A moment bootstrap for the Hubbard model on the square lattice with flux π at n = 1/3

Spin-½ electrons move on an infinite two-dimensional lattice with sites A and B in each cell. Each cell's bonds, with the far end's cell offset in brackets, are of two types:
  α: A–B, B–A(1,0), with t = 1
  β: A–A(0,1), with t = 1; B–B(0,1), with t = −1
Each site has four bonds.

  H = −Σ_bonds t T_ij + Σ_sites U d_i,

with T_ij = Σ_σ (c†_iσ c_jσ + h.c.), n_i = n_i↑ + n_i↓ and d_i = n_i↑ n_i↓. Here U = 5. There are n = 1/3 electrons per site, or 2/3 per cell, and e is the ground-state energy per site. Which families of operators raise the lower bound on e most?

Bounds on e are rounded outwards (lower ones down, upper ones up). Gaps and percentages come from the rounded bounds.

For any operators O_a, the matrix ⟨O_a† O_b⟩ is positive semidefinite. The expectation values (moments) of a ground state averaged over the symmetries of H obey this. So the least energy of all symmetric moments that do, and that have the given density, is a lower bound, which a sum of squares certifies. Symmetries may change signs of c, so within a type a hopping on a bond of opposite t counts with a minus sign. Sites are named by position, so B10 is site B of cell (1,0). The equation of motion
  [c↑(A11), H] = −[c↑(B01) + c↑(A10) + c↑(B11) + c↑(A12)] + 5 n↓(A11) c↑(A11)
suggests which O to try.

Positive density matrices on single bonds, kept throughout, give e ≥ −1.3334. At that optimum the amplitudes g = ⟨c†_i↑ c_j↑⟩ around a site have Σg² = 4 × 0.1667² ≈ 0.111, within Pauli's limit ⟨n↑⟩(1 − ⟨n↑⟩) = 0.167 × 0.833 ≈ 0.139. Operators are taken from windows: those of radius 0 to 2, counted in bonds, around the sites A00 A01 hold 2, 8 and 18 sites. Taking as O every c_i and c†_i in the largest window gives −0.8768. That optimum has Σg² = 2 × 0.112² + 2 × 0.107² ≈ 0.048. The site is empty, spin up, spin down or doubly occupied with probabilities 0.667, 0.1665, 0.1665 and 0, for which Cauchy–Schwarz allows 0.1665(√0.667 + √0)² ≈ 0.111. Adding b_iσ = (2n_i,−σ − 1)c_iσ gives −0.8525. With windows of radius 0, 1 and 2 this bound is −1.3334, −0.9429 and −0.8525.

Upper bounds come from trial states. Uncorrelated sites, filled at random so as to minimize just the on-site terms, have energy 0. A Hartree–Fock state (local spins up to 0.17, a net spin of 0.17 per site) gives e ≤ −0.7483. Separate strips holding 7/8 of the bonds, in matrix-product states of bond dimension 50, give e ≤ −0.6988. A gap is the distance from a lower bound to −0.7483, relative to the energy 0.7483 gained over the uncorrelated sites.

Each round now tries every remaining family and keeps the best. One-site operators fill the window of radius 2, and the others that of radius 1, which has 9 bonds. Here a pair i, j is a bond; a triple i, j, k is any three connected sites; l is two bonds from i; ñ_i = n_i − 1; S is the spin. Adjoints and all spin components are included. The 4-site ρ is the density matrix of the sites A00 B00 A01 B01. A ground state also has ⟨[H, O]⟩ = 0, which is tried for number-conserving O of low degree whose equation needs no new moments. Trials above a size limit were skipped. Each entry is the rise of the rounded lower bound, in percent of the distance 0.1042 from −0.8525 to the upper bound, and 0 stands for anything under 0.05.
family | new moments at first | round 1 | round 2 | round 3 | round 4
{n_i, n_i², S_i, c†_i c_j} | 158 | 0 | 0 | 1.2 | not tried
{c_i c_i, c_i c_j} | 56 | 0 | 0 | 0.1 | 0
ñ_i c_j | 101 | 5.3 | 2.2 | 4.0 | kept
S_i c_j | 122 | 16.6 | kept | kept | kept
c†_i c_j c_j | 100 | 0 | 1.6 | 2.3 | not tried
S_i S_j | 27 | 0 | 0 | 0 | 0
{c†_i b_j, b†_i b_j} | 223 | 0 | 0 | 0.1 | not tried
S_i b_j | 122 | 12.8 | 1.9 | not tried | not tried
c†_i c_j c_k | 1017 | 3.4 | 5.3 | kept | kept
ñ_i c_l | 157 | 0.1 | 0.1 | not tried | not tried
S_i c_l | 201 | 1.3 | 3.4 | not tried | not tried
4-site ρ | 263 | 0 | 1.5 | 1.6 | not tried
⟨[H, O]⟩ = 0 | 0 | 0 | 0.1 | 0.3 | 0.2
Once S_i c_j is in, the gain from S_i c_l grows from 1.3% to 3.4%. Most of what S_i b_j offered in round 1 is also supplied by S_i c_j.

In the ladder each row adds to those above it. The last columns are some uncertified means at one optimum. Sums and limits use their unrounded values.
added | moments | largest matrix | seconds for this solve alone | lower bound | gap | d_i | T_ij on α | T_ij on β | S_i·S_j on α | S_i·S_j on β | Σg² | its Cauchy–Schwarz limit
bonds only | 18 | 4 | <0.1 | −1.3334 | 78% | 0.000 | 0.667 | 0.667 | 0.000 | 0.000 | 0.111 | 0.111
c_i | 32 | 18 | <0.1 | −0.8768 | 17% | 0.000 | 0.450 | 0.427 | −0.018 | −0.019 | 0.048 | 0.111
b_i | 63 | 36 | <0.1 | −0.8525 | 14% | 0.00003 | 0.435 | 0.417 | −0.018 | −0.025 | 0.045 | 0.113
S_i c_j | 185 | 54 | 0.2 | −0.8352 | 12% | 0.002 | 0.437 | 0.408 | 0.001 | 0.010 | 0.045 | 0.122
c†_i c_j c_k | 1380 | 150 | 10 | −0.8297 | 11% | 0.003 | 0.438 | 0.405 | −0.001 | 0.003 | 0.044 | 0.124
ñ_i c_j | 1572 | 168 | 12 | −0.8255 | 10% | 0.003 | 0.436 | 0.404 | 0.001 | 0.001 | 0.044 | 0.124
⟨[H, O]⟩ = 0 | 1572 | 168 | 15 | −0.8253 | 10% | 0.003 | 0.437 | 0.404 | 0.001 | 0.001 | 0.044 | 0.125

From the bound −0.8253 after round 4, leaving out c_i costs 0.0504; b_i costs 0.0244; c†_i c_j c_k costs 0.0074; S_i c_j costs 0.0064; ñ_i c_j costs 0.0041; ⟨[H, O]⟩ = 0 costs 0.0002.

The gap 0.0770 of the best bound splits among the terms of H by the difference of their uncertified means (each T as on the first bond of its type):
term | coefficient per site | mean in the bound | in the best trial state | part of the gap
d_i | 5 | 0.00309 | 0.00000 | −0.015
T_ij on α bonds | −1 | 0.43713 | 0.37399 | 0.063
T_ij on β bonds | −1 | 0.40356 | 0.37436 | 0.029

Result: −0.8253 ≤ e ≤ −0.7483, a gap of 10%.